Certifying the spin gap of a ring of 12 sites in the Hubbard model

The 12 sites have one orbital each, and the 12 bonds are 1–2–…–12 and 1–12. The Hamiltonian is H = −t Σ hᵢⱼ + U Σ nᵢ↑nᵢ↓, where hᵢⱼ = Σσ (c†ᵢσ cⱼσ + h.c.) hops along a bond. Here t = 1 and U = 6, so energies are in units of t.

For 10 electrons in this finite lattice model, E(S) is the lowest energy with total spin S. Which spin lies lowest, and by how much?

Bounds are rounded outwards (lower ones down, upper ones up). Gaps and ratios come from the rounded numbers.

The one-electron levels are ±2, ±1.732 (twice), ±1 (twice) and 0 (twice), so 10 free electrons close a shell below a gap of 1.000. The table has the first four of the six possible spins.

S | multiplets | free electrons | E(S) ≤ (Lanczos vector)
0 | 169,884 | −14.93 | −7.894
1 | 283,140 | −13.93 | −7.387
2 | 141,570 | −12.93 | −7.043
3 | 30,030 | −10.20 | −5.923

The trial states suggest Δ = E(1) − E(0) ≈ 0.507, but a positive lower bound on Δ needs a lower bound on E(1) above −7.894. We minimize ⟨H⟩ over moments for which ⟨A†B⟩ is a positive semidefinite matrix, and verify the dual solution in interval arithmetic. The sector enters as ⟨A†Z⟩ = 0 for Z = Σnᵢ − 10 and the total Sᶻ − S and S⁺, which annihilate a multiplet's top state. Moments are averaged over the 24 permutations of the sites that preserve H. Rung 0 draws A and B from 1, cᵢσ, nᵢ, nᵢ↑nᵢ↓, cᵢ↑cᵢ↓ and the spins Sᵢ, and each later rung adds a family, all together with adjoints, spin-rotated images and i ↔ j.

rung | added | moments | seconds | E(0) ≥ | E(1) ≥ | Δ ≥ | Δ ≤
0 | – | 38 and 63 | 0.09 | −14.929 | −13.929 | −6.035 | 7.542
1 | nᵢ↓cᵢ↑ on the 12 sites | 50 and 87 | 0.09 | −9.717 | −9.502 | −1.608 | 2.330
2 | Sᶻᵢcⱼ↑ + S⁻ᵢcⱼ↓ on the 12 bonds | 87 and 162 | 0.2 | −8.699 | −8.443 | −0.549 | 1.312
3 | Sᶻᵢcₖ↑ + S⁻ᵢcₖ↓ on the 12 pairs i, k two bonds apart | 143 and 281 | 0.5 | −8.544 | −8.332 | −0.438 | 1.157
4 | Sᶻᵢ(nⱼ↓ − ½)cⱼ↑ + S⁻ᵢ(nⱼ↑ − ½)cⱼ↓ on the 12 bonds | 215 and 426 | 0.9 | −8.366 | −8.145 | −0.251 | 0.979
5 | three-site density matrices, ρ ⪰ 0 on the 12 connected triples | 241 and 487 | 1.3 | −8.194 | −7.935 | −0.041 | 0.807
6 | c†ᵢσ cⱼσ′ and cᵢσ cⱼσ′ on the 12 bonds | 286 and 592 | 1.9 | −8.191 | −7.935 | −0.041 | 0.804
7 | nᵢcⱼ↑ on the 12 bonds | 370 and 761 | 4.6 | −8.169 | −7.904 | −0.010 | 0.782

No rung proves Δ > 0: the last leaves 0.517 between the bounds on E(1), which is 1.0 times the expected gap. The differences of each rung's two lower bounds, 0.215, 0.256, 0.212, 0.221, 0.259, 0.256 and 0.265 from rung 1 on, are only estimates. At rung 7, a rotation-invariant mixture with only ⟨S²⟩ ≥ 2 has 370 moments and gives E(1) ≥ −8.168, a loss of 0.264. Keeping Sᶻ = 1 but dropping the condition on S⁺ gives −7.904, with no loss at these digits.

Some uncertified moments at rung 7, beside the symmetry-averaged trial states', are:

moment | S = 0, optimum | S = 0, trial | S = 1, optimum | S = 1, trial
⟨Sᶻ₁⟩ | 0.000 | 0.000 | 0.083 | 0.083
⟨h₁₂⟩ | 0.936 | 0.923 | 0.899 | 0.854
electrons per orbital at −2.000 | 1.744 | 1.744 | 1.745 | 1.727
electrons per orbital at −1.732 | 1.742 | 1.719 | 1.722 | 1.697
electrons per orbital at −1.000 | 1.560 | 1.617 | 1.356 | 1.301
electrons per orbital at 0.000 | 0.374 | 0.257 | 0.594 | 0.571

For other values of U the first rungs give these lower bounds on Δ.

U | E(0) ≤ | E(1) ≤ | difference | rung 1 | rung 2 | rung 3 | rung 4 | rung 5 | rung 6 | rung 7
−8 | −43.796 | −38.617 | 5.179 | 2.797 | 3.260 | 3.497 | 3.929 | 4.415 | 4.419 | 4.460
−2 | −19.895 | −18.646 | 1.249 | 0.294 | 0.407 | 0.485 | 0.629 | 0.733 | 0.747 | 0.793
1 | −13.027 | −12.110 | 0.917 | 0.426 | 0.632 | 0.664 | 0.685 | 0.706 | 0.710 | 0.725
2 | −11.471 | −10.646 | 0.825 | −0.130 | 0.296 | 0.351 | 0.403 | 0.457 | 0.461 | 0.486
4 | −9.253 | −8.611 | 0.642 | −1.031 | −0.231 | −0.147 | −0.017 | 0.118 | 0.119 | 0.153
8 | −7.039 | −6.617 | 0.422 | −1.960 | −0.733 | −0.587 | −0.364 | −0.099 | −0.099 | −0.073
16 | −5.540 | −5.304 | 0.236 | −2.527 | −1.030 | −0.784 | −0.479 | −0.131 | −0.131 | −0.117